Building the Kantorovich potential of five electrons on 10 sites of a triangular lattice

A finite lattice model has five electrons, at most one per site. Along two unit vectors at 60°, the sites are A (4,0), B (2,1), C (3,1), D (4,1), E (1,2), F (2,2), G (3,2), H (0,3), J (1,3), K (3,3):

       A
    B C D
   E F G
  H J   K

The softened Coulomb pair energy 500/√(r² + 4) is rounded to w = 224, 189, 177, 151, 139, 125, 121 at squared distances r² = 1, 3, 4, 7, 9, 12, 13. The mean occupations are ρ = A 0.6, B 0.2, C 0.5, D 0.6, E 0.6, F 0.2, G 0.6, H 0.6, J 0.5, K 0.6. A plan is a mixture of configurations (lists of occupied sites) with these means, and V is the least mean repulsion of any plan. No quantum state with these occupations has less.

The pair energies are
    B   C   D   E   F   G   H   J   K
A 189 224 224 151 177 189 121 139 151
B     224 177 224 224 189 177 189 151
C         224 189 224 224 151 177 177
D             151 189 224 125 151 189
E                 224 177 224 224 151
F                     224 189 224 189
G                         151 189 224
H                             224 139
J                                 177

Given any potential u on the sites, call a configuration's repulsion minus its sum of u its net energy. If c is the lowest of the 252 net energies, averaging gives V ≥ c + Σ u_i ρ_i. Start from the Hartree potential Σ_{j≠i} w_ij ρ_j, rounded: u = A 756, B 916, C 892, D 809, E 809, F 984, G 868, H 717, J 834, K 757. The lowest is BDFJK, with c = 1860 − 916 − 809 − 984 − 834 − 757 = −2440, so V ≥ −2440 + 4072.6 = 1632.6.

If every lowest configuration has at most k electrons in a set S, but ρ(S) > k, raising u on S by δ gains δ(ρ(S) − k), until a fuller configuration ties. Each step scans many sets for an S with a large gain. It lists the configurations that are lowest, then one that ties with them soonest and its present net energy. A site written twice counts double, and is raised by 2δ.
1. S = ACDEGHJK has ρ = 4.6 but gets 3 from BDFJK. BCDJK has 4 there, at 1836 − 916 − 892 − 809 − 834 − 757 = −2372, so δ = 68. Now u = (824, 916, 960, 877, 877, 984, 936, 785, 902, 825), c = −2644, V ≥ 1741.4.
2. S = ADEGHJK has ρ = 4.1 but gets 3 from BCDJK, BDFJK. CDEJK has 4 there, at 1810 − 960 − 877 − 877 − 902 − 825 = −2631, so δ = 13. Now u = (837, 916, 960, 890, 890, 984, 949, 798, 915, 838), c = −2683, V ≥ 1755.7.
3. S = ADEGHK has ρ = 3.6 but gets at most 3 from BCDJK, BDFJK, CDEJK. ADEGJ has 4 there, at 1819 − 837 − 890 − 890 − 949 − 915 = −2662, so δ = 21. Now u = (858, 916, 960, 911, 911, 984, 970, 819, 915, 859), c = −2746, V ≥ 1768.3.
4. S = CFGH has ρ = 1.9 but gets at most 1 from ADEGJ, ADEJK, CDEJK. ACFHK has 3 there, at 1742 − 858 − 960 − 984 − 819 − 859 = −2738, so δ = 8/2 = 4. Now u = (858, 916, 964, 911, 911, 988, 974, 823, 915, 859), c = −2750, V ≥ 1771.9.
5. S = CEGH has ρ = 2.3 but gets 2 from ACFHK, ADEGJ, CDEJK. CDEHK has 3 there, at 1720 − 964 − 911 − 911 − 823 − 859 = −2748, so δ = 2. Now u = (858, 916, 966, 911, 913, 988, 976, 825, 915, 859), c = −2754, V ≥ 1772.5.
6. S = BEFHJ has ρ = 2.1 but gets 2 from ACFHK, ADEGJ, CDEHK, CDEJK. BDFHK has 3 there, at 1749 − 916 − 911 − 988 − 825 − 859 = −2750, so δ = 4. Now u = (858, 920, 966, 911, 917, 992, 976, 829, 919, 859), c = −2762, V ≥ 1772.9.
7. S = BCG has ρ = 1.3 but gets 1 from ACFHK, ADEGJ, BDFHK, CDEHK, CDEJK. ABGHK has 2 there, at 1681 − 858 − 920 − 976 − 829 − 859 = −2761, so δ = 1. Now u = (858, 921, 967, 911, 917, 992, 977, 829, 919, 859), c = −2763, V ≥ 1773.2.
8. S = BCEFG has ρ = 2.1 but gets 2 from ABGHK, ACFHK, ADEGJ, BDFHK, CDEHK, CDEJK, CDGHJ. BDFGH has 3 there, at 1869 − 921 − 911 − 992 − 977 − 829 = −2761, so δ = 2. Now u = (858, 923, 969, 911, 919, 994, 979, 829, 919, 859), c = −2767, V ≥ 1773.4.
9. S = EFGHJK has ρ = 3.1 but gets 3 from ABGHK, ACFHK, ADEGJ, BDFGH, BDFHK, CDEGH, CDEGJ, CDEHK, CDEJK, CDGHJ. AEGHK has 4 there, at 1678 − 858 − 919 − 979 − 829 − 859 = −2766, so δ = 1. Now u = (858, 923, 969, 911, 920, 995, 980, 830, 920, 860), c = −2770, V ≥ 1773.5.
10. S = ABBCEEFHHJJ has ρ = 5.1 but gets 5 from ABGHK, ACFHK, ADEGJ, AEGHK, BDFGH, BDFHK, CDEGH, CDEGJ, CDEHK, CDEJK, CDGHJ. ACGHJ has 6 there, at 1789 − 858 − 969 − 980 − 830 − 920 = −2768, so δ = 2. Now u = (860, 927, 971, 911, 924, 997, 980, 834, 924, 860), c = −2780, V ≥ 1773.7.

The lowest configurations can now be mixed into ρ, and such a plan attains the bound:
probability | configuration | repulsion | sum of u
0.2 | ACFHK | 224 + 177 + 121 + 151 + 224 + 151 + 177 + 189 + 189 + 139 = 1742 | 4522
0.2 | ADEGJ | 224 + 151 + 189 + 139 + 151 + 224 + 151 + 177 + 224 + 189 = 1819 | 4599
0.2 | CDEJK | 224 + 189 + 177 + 177 + 151 + 151 + 189 + 224 + 151 + 177 = 1810 | 4590
0.1 | ABGHK | 189 + 189 + 121 + 151 + 189 + 177 + 151 + 151 + 224 + 139 = 1681 | 4461
0.1 | AEGHK | 151 + 189 + 121 + 151 + 177 + 224 + 151 + 151 + 224 + 139 = 1678 | 4458
0.1 | BDGHJ | 177 + 189 + 177 + 189 + 224 + 125 + 151 + 151 + 189 + 224 = 1796 | 4576
0.1 | CDEGH | 224 + 189 + 224 + 151 + 151 + 224 + 125 + 177 + 224 + 151 = 1840 | 4620
Hence V = 0.2·1742 + 0.2·1819 + 0.2·1810 + 0.1·1681 + 0.1·1678 + 0.1·1796 + 0.1·1840 = 1773.7, which is 262.15 below the mean field, Σ_{i<j} w_ij ρ_i ρ_j = 2035.85. Relative to that 262.15, the gap was 54% initially, 6.9% after step 2, 0.46% after step 5, 0.11% after step 8 and 0.076% after step 9.

Since c doesn't depend on ρ, the same u is a tangent bound for every other density:
charge moved | tangent bound | exact | an optimal plan
0.1 from E to A | 1773.7 − 0.1·64 = 1767.3 | 1767.3 | 0.3 ADEGJ + 0.2 ABGHK + 0.2 ACFHK + 0.1 CDEHK + 0.1 CDEJK + 0.1 CDGHJ
0.1 from F to E | 1773.7 − 0.1·73 = 1766.4 | 1766.5 | 0.2 ADEGJ + 0.1 ABGHK + 0.1 ACEJK + 0.1 ACFHK + 0.1 AEGHK + 0.1 BDGHJ + 0.1 CDEGH + 0.1 CDEHK + 0.1 CDEJK
0.4 from H to B | 1773.7 + 0.4·93 = 1810.9 | 1824.5 | 0.2 ABEGK + 0.2 ADEGJ + 0.2 BCDJK + 0.1 ACEFK + 0.1 ACEGJ + 0.1 BCDHK + 0.1 BDFGH
0.6 from A to B | 1773.7 + 0.6·67 = 1813.9 | 1828.9 | 0.3 BDEGJ + 0.2 BCFHK + 0.1 BCGHK + 0.1 BDEJK + 0.1 BDGHJ + 0.1 CDEHK + 0.1 CEGHK